Diffusion coefficient of an exclusion process whose hops depend on four neighbours

Each site of an infinite chain is empty (0) or holds a particle (1). Strings of adjacent sites change at these rates:
001000 ⇌ 000100: 1 both ways
001001 ⇌ 000101: 1 both ways
001010 ⇌ 000110: 1 both ways
011000 ⇌ 010100: 1 both ways
011010 ⇌ 010110: 1 both ways
011011 ⇌ 010111: 1 both ways
101000 ⇌ 100100: 1 both ways
101001 ⇌ 100101: 5 both ways
101011 ⇌ 100111: 2 both ways
111001 ⇌ 110101: 2 both ways
111010 ⇌ 110110: 1 both ways
111011 ⇌ 110111: 3 both ways
In equilibrium the sites are independent, and 0, 1 have probabilities 1/3, 2/3. Particles are conserved, so there is no gap: if nothing else is conserved, hydrodynamics predicts that a wave of small wave number k relaxes at the rate Dk². Bound the Green–Kubo coefficient D.

Bounds are rounded outwards (lower ones down, upper ones up). Percentages come from the printed bounds, and the one after “at least” is rounded down.

The density is 2/3, and the particle number's variance per site is χ = 2/9. By the Varadhan–Spohn formula, Dχ is the infimum of ΣPc(d + δG)². The sum is over the forward moves, of probability P, rate c and particle displacement d, and δG is the change in any weighted count G of local patterns. G = 0 gives Dχ ≤ (2/729) + (4/729) + (4/729) + (4/729) + (8/729) + (16/729) + (4/729) + (8/729)(5) + (16/729)(2) + (16/729)(2) + (16/729) + (32/729)(3) = 86/243, so D ≤ 43/27.

Upper bounds. Let N count a pattern, with * for any site. Scaling one count optimally removes b²/A, where b = ΣPc·d·δG and A = ΣPc·δG². For G = N(1*11) − N(11*1), the flux Pc splits by (d, δG) as (1, −1): 80/2187, (1, 0): 526/2187, (1, 1): 112/2187, (1, 2): 56/2187. The distinct gains from a pattern of up to 5 sites that contains no 0, alone or less its mirror image:
G | b | A | D ≤
N(1*11) | 8/243 | 344/2187 | 1.562
N(1**11) | −8/2187 | 0.2174 | 1.593
N(1*111) | 160/6561 | 0.1447 | 1.575
N(1*11) − N(11*1) | 16/243 | 416/2187 | 1.491
N(1**11) − N(11**1) | −16/2187 | 784/6561 | 1.591
N(1*111) − N(111*1) | 320/6561 | 0.1604 | 1.526
Together, N(1*11) − N(11*1) and N(1**11) − N(11**1) have A = [[1248,−400], [−400,784]]/6561 and b = (16/243, −16/2187). The weights −A⁻¹b = (−0.390, −0.138) remove b·A⁻¹b, and give D ≤ 1.482.

Lower bounds. Take other reversible rates a, of either sign, on the same moves, such that forward minus backward rates in a window equal h(window less its last site) − h(window less its first). Then ΣPa·δG = 0 for every G, and Cauchy–Schwarz gives Dχ ≥ (ΣPad)²/Σ(Pa²/c).
With each rule padded to 6 sites, take a = −7 for 001000→000100, −3 for 001001→000101, −4 for 001010→000110, −4 for 011000→010100, −1 for 011010→010110, 3 for 011011→010111, −3 for 101000→100100, 1 for 101001→100101, 4 for 101011→100111, 4 for 111001→110101, 3 for 111010→110110, 7 for 111011→110111. Then h = −7[**1**] + 4[**1*1] + 3[**11*] − 4[*1**1] + [*1*1*] + 3[*11**] − 4[1**1*] + 4[1*1**], where brackets test a pattern. So Dχ ≥ (14/27)²/(1.88514), and D ≥ 0.6417.

Optimizing over all patterns, or all such rates, within a window:
sites | independent choices of a | D ≥ | D ≤ | seconds
2 | – | – | 1.593 | <0.01
3 | – | – | 1.593 | <0.01
4 | – | – | 1.491 | <0.01
5 | – | – | 1.481 | 0.01
6 | 2 | 0.6419 | 1.351 | 0.09
7 | – | – | 1.307 | 0.09
8 | 3 | 0.6631 | 1.283 | 0.5
10 | 11 | 0.8456 | – | 1

So 0.8456 ≤ D ≤ 1.283, a width of 34% of the upper bound. The uncorrelated estimate G = 0 is too high by at least 24%. With the same rates at other densities (a on 8 sites, G on 7):
density | bound from G = 0 | D ≥ | D ≤
2/11 | 1.013 | 0.8232 | 0.9172
2/5 | 1.128 | 0.1776 | 0.8102
6/7 | 2.260 | 2.096 | 2.186
18/19 | 2.701 | 2.680 | 2.691